Solvable potentials from below for a well with exponential walls

(a) A particle on the line has H = −d²/dx² + V with V = 2e^(−2x) − 4e^(−x) − (1/4)e^x + 4e^(2x) (ħ²/2m = 1). E₀ < E₁ < … are its levels. Bound the first levels from below, each by its own solvable potential, and enclose the spacing E₁ − E₀.
(b) As in (a), with V = 4e^(−2x) − 4e^(−x) − (1/4)e^x + 4e^(2x).

Bounds are rounded outwards (lower ones down, upper ones up). Percentages and bounds on E₁ − E₀ come from the rounded numbers as printed.

(a) Put y = e^(−x) > 0, so that y′ = −y and V = 2y² − 4y − 1/(4y) + 4/y².

By the min–max principle, V ≥ V₀ + C everywhere puts each level at least C above the matching level of V₀. The best V₀ can differ for each n.

Level n = 0. The Morse potential V₀ = 16y²/9 − 52y/9 has levels eₙ = −(5/3 − n)² for n < 5/3, and a continuum from 0. Since
  y²(V − V₀ − 19/4) = 2y⁴/9 + 16y³/9 − 19y²/4 − y/4 + 4 = (y − 3/2)²(2y²/9 + 22y/9 + 13/12) + (y − 5/4)² ≥ 0
min–max gives E₀ ≥ −25/9 + 19/4 = 71/36.

Level n = 1. The Morse potential V₀ = 16y²/9 − 76y/9 has levels eₙ = −(8/3 − n)² for n < 8/3, and a continuum from 0. Since
  y²(V − V₀ − 49/6) = 2y⁴/9 + 40y³/9 − 49y²/6 − y/4 + 4 = (y − 7/6)²(2y²/9 + 134y/27 + 1847/648) + (169/648)(y − 53/78)² ≥ 0
min–max gives E₁ ≥ −25/9 + 49/6 = 97/18.

Level n = 2. The Morse potential V₀ = 16y²/9 − 92y/9 has levels eₙ = −(10/3 − n)² for n < 10/3, and a continuum from 0. Since
  y²(V − V₀ − 82/9) = 2y⁴/9 + 56y³/9 − 82y²/9 − y/4 + 4 = (y − 1)²(2y²/9 + 20y/3 + 4) + 13y/12 ≥ 0
min–max gives E₂ ≥ −16/9 + 82/9 = 22/3.

Upper bounds. The eigenvalues of H on any two-dimensional subspace, its Ritz values, lie above E₀ and E₁ in turn. Take φ = y^(7/2) e^(−5y/2) and the orthogonal χ = (y − 7/5)φ. Matrix elements are taken as (g, Hh) = ∫(g′h′ + Vgh). Averaging over the normalized φ², ⟨yⁿ⁺¹⟩/⟨yⁿ⟩ = (n + 7)/5, so ⟨1/y²⟩ = 5/6, ⟨1/y⟩ = 5/6, ⟨y⟩ = 7/5, ⟨y²⟩ = 56/25, ⟨y³⟩ = 504/125 and ⟨y⁴⟩ = 1008/125. Then
  (φ, Hφ) = ⟨33y²/4 − 43y/2 + 49/4 − 1/(4y) + 4/y²⟩ = 462/25 − 301/10 + 49/4 − 5/24 + 10/3 = 751/200
  (φ, Hχ) = ⟨33y³/4 − 711y²/20 + 917y/20 − 87/5 + 87/(20y) − 28/(5y²)⟩ = 4158/125 − 9954/125 + 6419/100 − 87/5 + 29/8 − 14/3 = −1859/3000
  (χ, Hχ) = ⟨33y⁴/4 − 248y³/5 + 5181y²/50 − 8649y/100 + 2871/100 − 1169/(100y) + 196/(25y²)⟩ = 8316/125 − 124992/625 + 145068/625 − 60543/500 + 2871/100 − 1169/120 + 98/15 = 45979/15000
  ‖χ‖² = ⟨y² − 14y/5 + 49/25⟩ = 56/25 − 98/25 + 49/25 = 7/25
The Ritz values solve (E − 751/200)(E − 45979/4200) = 3455881/2520000, so E₀ ≤ 1235/168 − √((1888/525)² + 3455881/2520000) < 3.6 and E₁ ≤ 1235/168 + √((1888/525)² + 3455881/2520000) < 11.2.

So 1.9 ≤ E₀ ≤ 3.6 and 5.3 ≤ E₁ ≤ 11.2, which gives 1.7 ≤ E₁ − E₀ ≤ 9.3. Numerically (not certified) the levels are 3.45, 10.53 and 18.43, so the lower bounds 1.9, 5.3 and 7.3 miss by 22%, 74% and 157% of the first spacing.

(b) Put y = e^(−x) > 0, so that y′ = −y and V = 4y² − 4y − 1/(4y) + 4/y².

Level n = 0. The Morse potential V₀ = 4y² − 10y has levels eₙ = −(2 − n)² for n < 2, and a continuum from 0. Since
  y²(V − V₀ − 501/52) = 6y³ − 501y²/52 − y/4 + 4 = (y − 13/12)²(6y + 175/52) + 29/576 ≥ 0
min–max gives E₀ ≥ −4 + 501/52 = 293/52.

Level n = 1. The Morse potential V₀ = 4y² − 14y has levels eₙ = −(3 − n)² for n < 3, and a continuum from 0. Since
  y²(V − V₀ − 27/2) = 10y³ − 27y²/2 − y/4 + 4 = 10y(y − 7/8)² + 4(y − 1)² + 3y/32 ≥ 0
min–max gives E₁ ≥ −4 + 27/2 = 19/2.

Level n = 2. The Morse potential V₀ = 4y² − 18y has levels eₙ = −(4 − n)² for n < 4, and a continuum from 0. Since
  y²(V − V₀ − 205/12) = 14y³ − 205y²/12 − y/4 + 4 = 14y(y − 5/6)² + (25/4)(y − 4/5)² + y/36 ≥ 0
min–max gives E₂ ≥ −4 + 205/12 = 157/12.

Upper bounds. Take φ = y^(9/2) e^(−4y) and the orthogonal χ = (y − 9/8)φ. Averaging over the normalized φ², ⟨yⁿ⁺¹⟩/⟨yⁿ⟩ = (n + 9)/8, so ⟨1/y²⟩ = 8/7, ⟨1/y⟩ = 1, ⟨y⟩ = 9/8, ⟨y²⟩ = 45/32, ⟨y³⟩ = 495/256 and ⟨y⁴⟩ = 1485/512. Then
  (φ, Hφ) = ⟨20y² − 40y + 81/4 − 1/(4y) + 4/y²⟩ = 225/8 − 45 + 81/4 − 1/4 + 32/7 = 431/56
  (φ, Hχ) = ⟨20y³ − 133y²/2 + 279y/4 − 737/32 + 137/(32y) − 9/(2y²)⟩ = 2475/64 − 5985/64 + 2511/32 − 737/32 + 137/32 − 36/7 = −15/56
  (χ, Hχ) = ⟨20y⁴ − 93y³ + 2473y²/16 − 1705y/16 + 7729/256 − 2385/(256y) + 81/(16y²)⟩ = 7425/128 − 46035/256 + 111285/512 − 15345/128 + 7729/256 − 2385/256 + 81/14 = 8297/3584
  ‖χ‖² = ⟨y² − 9y/4 + 81/64⟩ = 45/32 − 81/32 + 81/64 = 9/64
The Ritz values solve (E − 431/56)(E − 8297/504) = 25/49, so E₀ ≤ 761/63 − √((2209/504)² + 25/49) < 7.7 and E₁ ≤ 761/63 + √((2209/504)² + 25/49) < 16.6.

So 5.6 ≤ E₀ ≤ 7.7 and 9.5 ≤ E₁ ≤ 16.6, which gives 1.8 ≤ E₁ − E₀ ≤ 11.0. Numerically (not certified) the levels are 7.51, 15.99 and 25.31, so the lower bounds 5.6, 9.5 and 13.0 miss by 23%, 77% and 145% of the first spacing.